Electron capture from hydrogen (n = 1) into K¹⁸⁺ (n = 10)

An electron in ℝ³ has H = −½Δ − 19/r_A − 1/r_B in atomic units, with A and B fixed R apart. In ξ = (r_A+r_B)/R and η = (r_B−r_A)/R, the level 10mσ of KH¹⁹⁺ has axial angular momentum m = 0, no node in ξ and 9 nodes in η, and 11nσ has one more in η (the names are those of the united atom). How close do their energies E come for 12 ≤ R ≤ 16?

Bounds are rounded outwards (lower ones down, upper ones up). Percentages and the tables' bounds on the gap come from the printed numbers.

A's n = 10 parabolic state with n₁ = 0, n₂ = 9 has E ≈ −1.805 − 1/R − 135/(19R²) − 53.60/R³, and B's n = 1 state with n₂ = 0 has E ≈ −1/2 − 19/R. To order 1/R these uncertified curves meet at 18/(261/200) = 13.8, and with all their terms at 13.1. Their combinations have 9 + 0 = 9 or 10 nodes in η.

With E = −2p²/R², 2r_Ar_B(H−E) is the sum of X = −∂(ξ²−1)∂ + p²(ξ²−1) − 20Rξ on ξ > 1 and Y = −∂(1−η²)∂ + p²(1−η²) − 18Rη on |η| < 1. Both levels use X's lowest eigenvalue α, with Y's tenth or eleventh β. Those never coincide, so 10mσ and 11nσ can't cross. As α + β grows with p and vanishes at a level, the level is above a trial energy exactly when α + β > 0 there. On Laguerre and Legendre series, X and Y are diagonal plus a sum of squares. Dropping the squares beyond a cut gives exact floors under α and β, and zeroing the coefficients beyond it gives ceilings.
At R = 13.4 and p = 13.2, 10mσ has α ≤ −253 and β ≤ 250, so α + β ≤ −3, and 11nσ has α ≥ −253.2 and β ≥ 253.9, so α + β ≥ 0.7. In Y, 174.2(1−η²) − 241.2η crests at η = −0.69 with the value 257.7, 8.1 above 10mσ's β ≈ 249.6, so the electron has to tunnel from B to A.

At 13.4, cuts at N Laguerre and L Legendre terms give:
N | L | 10mσ | 11nσ | apart by at least | time
3 | 18 | [−4.85, −1.93] | [−3.55, −1.70] | overlap | 30 ms
3 | 20 | [−2.96, −1.95] | [−2.37, −1.82] | overlap | 30 ms
3 | 23 | [−2.037, −1.983] | [−1.945, −1.905] | 0.038 | 30 ms
3 | 26 | [−2.001, −1.993] | [−1.930, −1.914] | 0.063 | 40 ms
4 | 26 | [−1.9954, −1.9939] | [−1.9158, −1.9146] | 0.0781 | 30 ms
4 | 29 | [−1.9944, −1.9942] | [−1.9151, −1.9148] | 0.0791 | 40 ms

From 12 to 16 the two trade places. The last column has each one's probability (uncertified) of being on B's side of the crest in Y's potential.
R | 10mσ | 11nσ | gap ≤ | on B
12 | [−2.13, −2.12] | [−1.97, −1.96] | 0.17 | 0.64, 0.27
12.5 | [−2.08, −2.07] | [−1.96, −1.95] | 0.13 | 0.57, 0.34
13.4 | [−1.99424, −1.99423] | [−1.91488, −1.91487] | 0.0794 | 0.24, 0.65
14 | [−1.966, −1.965] | [−1.871, −1.870] | 0.096 | 0.07, 0.82
16 | [−1.93, −1.92] | [−1.71, −1.70] | 0.23 | <0.01, 0.84

A table says nothing between its rows, but the product RE falls as R grows, by the virial theorem. So on a stretch [x, y] the gap is at least (y × 11nσ's floor at y − x × 10mσ's ceiling at x)/y. For instance,
on [14.8, 16], (14.8×1.94 − 16×1.71)/16 ≥ 0.0845;
on [14.15, 14.8], (14.15×1.96 − 14.8×1.804)/14.8 ≥ 0.0699;
on [13.77, 14.15], (13.77×1.974 − 14.15×1.859)/14.15 ≥ 0.0619;
on [13.49, 13.77], (13.49×1.988 − 13.77×1.89)/13.77 ≥ 0.0575;
on [13.23, 13.49], (13.23×2.005 − 13.49×1.91)/13.49 ≥ 0.0563;
on [12.91, 13.23], (12.91×2.032 − 13.23×1.925)/13.23 ≥ 0.0578;
on [12.39, 12.91], (12.39×2.085 − 12.91×1.94)/12.91 ≥ 0.0610;
on [12, 12.39], (12×2.129 − 12.39×1.956)/12.39 ≥ 0.105.
8 stretches prove a gap of at least 0.0500, 18 stretches (0.5 s) prove 0.0730, and 41 stretches (1.4 s) prove 0.0780. So the least gap is in [0.0780, 0.0794], which fixes it to 1.8%; its top end is 16% of hydrogen's n = 1 binding energy.

The slopes of the two series differ by 18/R² − 14.2/R³ − 161/R⁴ = 0.0893 at R = 13.4. With that, Landau–Zener theory (no bound) gives even odds of capture in one passage at the radial speed π(0.0794)²/(2 ln 2 × 0.0893) = 0.16.